Exactly solvable pieces for the mixed-spin (1/2, 3/2) Heisenberg model on the Lieb lattice

Spins 1/2 (A sites) and 3/2 (B sites) sit on the infinite Lieb lattice (a square lattice with an extra site on every bond). Its 2D cell has three sites (A, B1, B2), and B1(0,1) is B1 shifted by (0,1) cells. Each cell's four bonds are equivalent, with J = 1: A–B1, A–B1(0,1), A–B2, A–B2(1,0).
H = Σ J Sᵢ·Sⱼ counts each bond once, with ħ = 1. Bound the ground-state energy per site, e.

Decimal bounds are rounded outwards (lower ones down, upper ones up). Gaps and percentages come from the printed numbers.

Let c be the mean of ⟨S·S⟩ over the bonds. There are 4/3 bonds per site, so e = (4/3)c. An operator inequality on a small piece, averaged over its symmetry copies, constrains c in any state. Minimizing e under such constraints gives a lower bound. A piece's sites are numbered as listed, and a sum of spins shares its letter with its quantum number.

Single bonds allow −5/4 ≤ c ≤ 3/4 for spins 1/2 and 3/2, so e ≥ −5/3, with the optimum c = −5/4.

Stars.
(a) On the four-arm star {A, B1, B2, B1(0,1), B2(1,0)}, K = S₂+S₃+S₄+S₅ and T = S₁+K give S₁·K = (1/2)T(T+1) − (1/2)K(K+1) − 3/8, with minimum −7/2 at (K, T) = (6, 11/2) (next −3 at (5, 9/2), then −5/2 at (4, 7/2)). Its four bonds give 4c ≥ −7/2, which the last optimum's −5 violates.
By (a), e = (1/3)(4c) ≥ −7/6, now at c = −7/8.

Trial states give upper bounds.
Put B1 and B2 down and A up in every cell. Then 4 of 4 bonds are antiparallel, so c = −3/4 and e ≤ −1.
On each antiparallel bond, with i up and j down, now apply exp(−2iθ SˣᵢSʸⱼ), and write s = sin θ, u = cos θ. These gates commute, and a partner of spin S shortens a site's mean spin by u^(2S). Summing 2S over a site's partners gives m = 12 (A) and 2 (B1, B2). With g = uᵐ⁻¹, a gated bond's ⟨S·S⟩ is multiplied by gᵢgⱼ + s(gᵢ + gⱼ):
  c = −(3/4)u¹² − (3/4)su − (3/4)su¹¹
At s = 0.15, c ≈ −0.8648 and e ≤ −1.1530.

Each row keeps the pieces above it, except in the last column. Gaps run from the exact fractions above to the −1.1530 of the gated state, relative to its magnitude.
pieces added | inequalities kept for these pieces (the strongest for each left side) | e ≥ | gap | e ≥ from these and single bonds
single bonds | 2 | −1.6667 | 45% | −1.6667
stars | 1 | −1.1667 | 1.2% | −1.1667

So −1.1667 ≤ e ≤ −1.1530.